Building a superpotential for the Lennard-Jones (6,3) potential, one function at a time

In the continuum in three dimensions, H = −∇² + V(r) (ħ = 1, mass ½), with V(r) = 1000(1/r⁶ − 2/r³). Bound the lowest level E with ℓ = 0 and with ℓ = 1 by factorizing H. Errors are relative to the binding energy.

Bounds are rounded outwards (lower ones down, upper ones up). Errors come from the printed numbers, unless stated otherwise.

For ℓ = 0 and any φ(r), let A = d/dr − 1/r + φ. On reduced radial functions H = A†A + L, where L = V + φ′ + 2φ/r − φ², so E ≥ inf L (Barta), as A†A ≥ 0. If the solution of Au = 0 has a finite norm and energy, it gives the upper bound ⟨L⟩. Maximizing inf L is a convex problem. Of 30 candidate terms, each step adds the one that does best and can be rounded and proved in interval arithmetic, with near ties going to the shorter formula. A few of the others, picked by rank, are compared with it, using unrounded and uncertified optima. The tables give each step's bounds, L at a few radii, and the time to round and prove the lower bound. Errors are measured from the middle of the node count's interval.

1. Alone, r e^(−4r²) leaves an error of 9.5%. Using e^(−5r) instead would make it about the same, and using r/√(25 + r²) instead would make it about the same. With φ = −138r e^(−4r²), L = 1000/r⁶ − 2000/r³ − 414e^(−4r²) + 1104r²e^(−4r²) − 19044r²e^(−8r²) ≥ −994, tightest at r ≈ 1.0.
2. Adding r/(25 + r²) removes 92% of the error. That gain would be about as large with r e^(−0.04r²), 94% with e^(−0.2r) and 87% with 1/r³. With φ = −635r e^(−4r²) + 275r/(25 + r²), L = 1000/r⁶ − 2000/r³ + 825/(25 + r²) − 76175r²/(25 + r²)² − 1905e^(−4r²) + 5080r²e^(−4r²) + 349250r²e^(−4r²)/(25 + r²) − 403225r²e^(−8r²) ≥ −914.6, tightest at r ≈ 1.0.
3. Adding r e^(−5r) removes 23% of the error. That gain would be 69% as large with e^(−2r), 47% with r/(0.04 + r²) and 15% with r e^(−0.25r²). With φ = −554r e^(−4r²) + 301r/(25 + r²) − 381r e^(−5r), φ′ = 554(8r² − 1)e^(−4r²) − 301(5 + r)(r − 5)/(25 + r²)² + 381(5r − 1)e^(−5r) and L ≥ −913.1, tightest at r ≈ 0.86 and 1.0.
4. Adding r e^(−0.5r) removes 82% of the error. That gain would be 99.8% as large with r/(4 + r²). With φ = −202r e^(−4r²) + 230r/(25 + r²) − 2094r e^(−5r) + 13.2r e^(−0.5r), φ′ = 202(8r² − 1)e^(−4r²) − 230(5 + r)(r − 5)/(25 + r²)² + 2094(5r − 1)e^(−5r) + 6.6(2 − r)e^(−0.5r) and L ≥ −908.99, tightest at r ≈ 0.94 and 1.1.
5. Adding e^(−5r) removes 98% of the error. That gain would be 98% as large with 1/r³. With φ = 187r e^(−4r²) + 208r/(25 + r²) − 732r e^(−5r) + 16.2736r e^(−0.5r) − 2576.02e^(−5r), φ′ = 187(1 − 8r²)e^(−4r²) − 208(5 + r)(r − 5)/(25 + r²)² + 732(5r − 1)e^(−5r) + 8.1368(2 − r)e^(−0.5r) + 12880.1e^(−5r) and L ≥ −908.119, tightest at r ≈ 0.98 and 1.1.

A validated node count gives −908.0993 < E < −908.0992.
step | lower | error | upper | error | L(0.9) | L(0.95) | L(1) | L(1.1) | time
1 | −994 | 9.5% | u ∉ L² | – | −867 | −969 | −994 | −932 | 10 ms
2 | −914.6 | 0.72% | ∞ | – | −907.6 | −907.6 | −912.0 | −910.3 | 40 ms
3 | −913.1 | 0.55% | ∞ | – | −910.6 | −909.3 | −911.6 | −908.8 | 60 ms
4 | −908.99 | 0.098% | ∞ | – | −907.02 | −908.86 | −908.32 | −908.97 | 0.1 s
5 | −908.119 | 0.0022% | ∞ | – | −908.099 | −908.114 | −908.116 | −908.116 | 0.1 s

Refitting without one term multiplies the final unrounded error by 21 (r e^(−4r²)), 4.3 (r/(25 + r²)), 160 (r e^(−5r)), 180 (r e^(−0.5r)) and 44 (e^(−5r)). At step 5 the dual optimum (uncertified), the lowest-energy distribution that these terms can't rule out, puts probabilities 0.03, 0.56 and 0.41 at r ≈ 0.850, 0.978 and 1.12. Its ⟨r⟩ ≈ 1.03 and ⟨V⟩ ≈ −951 compare with the true 1.03 and −953.

For ℓ = 1, L = V + φ′ + 4φ/r − φ².

1. Alone, r/(25 + r²) leaves an error of 9.7%. Using r/√(25 + r²) instead would make it about the same, and using r e^(−0.04r²) instead would make it about the same. With φ = 64r/(25 + r²), L = 1000/r⁶ − 2000/r³ + 320/(25 + r²) − 4224r²/(25 + r²)² ≥ −994, tightest at r ≈ 1.0.
2. Adding r e^(−4r²) removes 93% of the error. That gain would be 78% as large with e^(−5r). With φ = 295r/(25 + r²) − 624r e^(−4r²), L = 1000/r⁶ − 2000/r³ + 1475/(25 + r²) − 87615r²/(25 + r²)² − 3120e^(−4r²) + 4992r²e^(−4r²) + 368160r²e^(−4r²)/(25 + r²) − 389376r²e^(−8r²) ≥ −912.2, tightest at r ≈ 1.0.
3. Adding r e^(−5r) removes 10% of the error. That gain would be 67% as large with e^(−5r). With φ = 303r/(25 + r²) − 586r e^(−4r²) − 167r e^(−5r), φ′ = −303(5 + r)(r − 5)/(25 + r²)² + 586(8r² − 1)e^(−4r²) + 167(5r − 1)e^(−5r) and L ≥ −911.6, tightest at r ≈ 0.86 and 1.0.

A validated node count gives −906.20 < E < −906.19.
step | lower | error | upper | error | L(0.9) | L(0.95) | L(1) | L(1.1) | time
1 | −994 | 9.7% | ∞ | – | −855 | −966 | −994 | −933 | 10 ms
2 | −912.2 | 0.66% | ∞ | – | −906.3 | −905.9 | −909.9 | −908.2 | 40 ms
3 | −911.6 | 0.60% | ∞ | – | −909.1 | −908.1 | −910.5 | −906.6 | 60 ms

At step 3 the dual optimum (uncertified), the lowest-energy distribution that these terms can't rule out, puts probabilities 0.0672, 0.9233 and 0.0095 at r ≈ 0.851, 1.04 and 4.90. Its ⟨r⟩ ≈ 1.06 and ⟨V⟩ ≈ −953 compare with the true 1.03 and −953.